Bounds on the spin states of ions of spin 1 and 3/2 joined by a ligand at 95°

The cluster has seven orbitals and nine electrons, with model parameters in eV:
- ion A: orbitals d₁ and d₂ at ε = −3; U = 3, J = 0.5
- ligand L: orbitals x and y at ε = −8; U = 4, J = 0.8
- ion B: orbitals d₁, d₂ and d₃ at ε = −5; U = 3, J = 0.5
Each atom has Σ εᵢnᵢ + U Σ nᵢ↑nᵢ↓, plus Kanamori's (U − 5J/2)nᵢnⱼ − 2J Sᵢ·Sⱼ + J(c†ᵢ↑c†ᵢ↓cⱼ↓cⱼ↑ + h.c.) for each pair of its orbitals. The hopping −t Σσ (c†ᵢσ cⱼσ + h.c.) has t = 0.44 for A(d₁)–L(x); t = −0.44 for B(d₁)–L(x); t = 0.41 for A(d₁)–L(y) and B(d₁)–L(y); t = 0.1 for A(d₁)–B(d₁).

E(S) is this finite model's lowest energy with total spin S, measured from −31 eV, the rounded minimum without hopping. Which spin is lowest, and how much of the Hilbert space does a proof need?

Bounds are rounded outwards (lower ones down, upper ones up, after a tiny safety margin that can shift even round values). Unless stated otherwise, differences and percentages come from the printed numbers.

Write n(s) for an atom with n electrons and spin s. The atomic multiplets used below are
- A: 1(1/2) at −3; 2(1) at −4.5; 2(0) at −3.5; 3(1/2) at −2.5
- L: 2(1) at −14.4; 2(0) at −12.8 and −11.2; 3(1/2) at −16; 4(0) at −16
- B: 2(1) at −8.5; 3(3/2) at −10.5; 3(1/2) at −9; 4(1) at −8.5; 4(0) at −7.5

Sort the states of spin S into classes by the multiplet on each atom. If a state's parts have lengths xₖ, then ⟨H⟩ ≥ Σ fₖxₖ² − 2Σ τₖₗxₖxₗ, where fₖ is class k's atomic energy and τₖₗ, for l < k, is the norm of the hopping between two classes. So this comparison matrix's lowest eigenvalue bounds E(S) from below. H also conserves the parity of the electron count in each of {A(d₁), L(x), L(y), B(d₁)}, A(d₂), B(d₂) and B(d₃), so each parity sector can have its own matrix, and E(S) is at least the least of their bounds. Numerically a lowest state lies in (even, odd, odd, odd) for S = 1/2, 3/2 and 5/2. There the matrix has 19 classes for S = 1/2, 14 classes for S = 3/2 and four classes for S = 5/2, of which the table lists the main ones.

class | A L B | f | τ to earlier rows, S = 1/2 | τ to earlier rows, S = 3/2 | τ to earlier rows, S = 5/2 | x² at the bound, S = 1/2 | true weight
1 | 2(1) 4(0) 3(3/2) | 0 | – | – | – | 0.776 | 0.867
2 | 2(0) 4(0) 3(3/2) | 1 | no such state | – | no such state | – | –
3 | 2(1) 4(0) 3(1/2) | 1.5 | – | – | no such state | 0.018 | <10⁻⁵
4 | 2(1) 3(1/2) 4(1) | 2 | 0.601 to 1, 0.601 to 3 | 0.601 to 1, 0.601 to 3 | 0.601 to 1 | 0.103 | 0.064
5 | 3(1/2) 3(1/2) 3(3/2) | 2 | 0.601 to 1, 0.0577 to 4 | 0.601 to 1, 0.601 to 2, 0.100 to 4 | 0.601 to 1, 0.100 to 4 | 0.075 | 0.064
6 | 2(0) 4(0) 3(1/2) | 2.5 | – | no such state | no such state | 0.0008 | <10⁻⁵
7 | 2(0) 3(1/2) 4(1) | 3 | 0.0817 to 5, 0.601 to 6 | 0.601 to 2, 0.0817 to 5 | no such state | 0.002 | 0.0001
8 | 2(1) 3(1/2) 4(0) | 3 | 0.601 to 3 | 0.601 to 3 | no such state | 0.0009 | <10⁻⁵
9 | 1(1/2) 4(0) 4(1) | 3.5 | 0.115 to 1, 0.0408 to 3, 0.737 to 4, 0.0707 to 6, 0.425 to 7 | 0.0913 to 1, 0.0707 to 2, 0.0817 to 3, 0.737 to 4, 0.425 to 7 | no such state | 0.008 | 0.002
10 | 3(1/2) 3(1/2) 3(1/2) | 3.5 | 0.601 to 3, 0.100 to 4, 0.601 to 6, 0.0577 to 7, 0.100 to 8 | 0.601 to 3, 0.0817 to 4, 0.0577 to 7, 0.100 to 8 | no such state | 0.004 | 0.0001
11 | 3(1/2) 4(0) 2(1) | 4 | 0.115 to 1, 0.0408 to 3, 0.694 to 5, 0.0707 to 6, 0.491 to 10 | 0.0913 to 1, 0.0707 to 2, 0.0817 to 3, 0.694 to 5, 0.491 to 10 | no such state | 0.006 | 0.001
12 | 3(1/2) 2(1) 4(1) | 5.6 | 0.601 to 4, 0.347 to 5, 0.521 to 7, 0.601 to 10 | 0.601 to 4, 0.601 to 5, 0.521 to 7, 0.491 to 10 | 0.601 to 4, 0.601 to 5 | 0.003 | 0.0009
13 | 3(1/2) 2(0) 4(1) | 7.2 | 0.521 to 4, 0.491 to 5, 0.301 to 7, 0.347 to 10 | 0.521 to 4, 0.491 to 5, 0.301 to 7, 0.347 to 10 | no such state | 0.002 | 0.001
14 | 3(1/2) 2(0) 4(1) | 8.8 | 0.521 to 4, 0.491 to 5, 0.301 to 7, 0.347 to 10 | 0.521 to 4, 0.491 to 5, 0.301 to 7, 0.347 to 10 | no such state | 0.001 | 0.00002
the rest | … | … | … | … | … | 0.0005 | <0.0001

With their entries unrounded, the whole matrices' lowest eigenvalues are at least −0.4273, −0.4681 and −0.3414. Next, keep all states below a cut in f. Alone they give an upper bound. Keeping their coupling to the rest, whose own block is replaced by floors from its comparison matrix, gives a lower bound. For S = 1/2 the cuts keep 1, 35, 221 and 373 of 490 states. The last row is a verified diagonalization, and the others took 1.9 s in all.

method | E(1/2) | E(3/2) | E(5/2)
classes by charge alone | ≥ −0.7478 | ≥ −0.7465 | ≥ −0.3487
classes by multiplet | ≥ −0.4888 | ≥ −0.5525 | ≥ −0.3487
classes by multiplet and parity | ≥ −0.4273 | ≥ −0.4681 | ≥ −0.3414
cut at 1 eV | [−0.428, 0.001] | [−0.469, 0.001] | [−0.342, 0.001]
cut at 3 eV | [−0.3707, −0.3131] | [−0.3550, −0.3129] | [−0.3277, −0.3124]
cut at 6 eV | [−0.3350, −0.3268] | [−0.3323, −0.3271] | [−0.3277, −0.3276]
cut at 10 eV | [−0.3350, −0.3349] | [−0.3323, −0.3322] | [−0.3277, −0.3276]
all states | [−0.33497, −0.33496] | [−0.33223, −0.33222] | [−0.32761, −0.32760]

For S = 1/2 the multiplet bound in the sector shown misses the last row's upper end by 0.09234 eV, or 28% of |E(1/2)|, which measures the gain from hopping. Making the true state's couplings between classes all negative accounts for <0.1% of the unrounded slack; that part is interference around loops of classes. The ground state is a doublet, and the quartet is 2.73 to 2.75 meV higher. Given its upper bound, the rows down to the cut at 6 eV already exclude the other spins shown. Comparing the bounds by multiplet and parity with each other would wrongly favour S = 3/2. Successive intervals from S = 1/2 are in the ratio 1 : 1.69, where a Heisenberg coupling gives 1 : 5/3 and pure double exchange gives equal ones.

With every hopping scaled, the bound by multiplet and parity and a numerical eigenvector give these brackets.

factor | E(1/2) | E(3/2) | E(5/2) | width/|E(1/2)|
0.25 | [−0.02372, −0.02291] | [−0.0238, −0.0227] | [−0.02273, −0.02242] | 3.5%
0.5 | [−0.0982, −0.0898] | [−0.101, −0.089] | [−0.0901, −0.0878] | 9.4%
1.5 | [−1.047, −0.688] | [−1.148, −0.683] | [−0.708, −0.673] | 52%
2 | [−1.934, −1.114] | [−2.031, −1.105] | [−1.149, −1.089] | 74%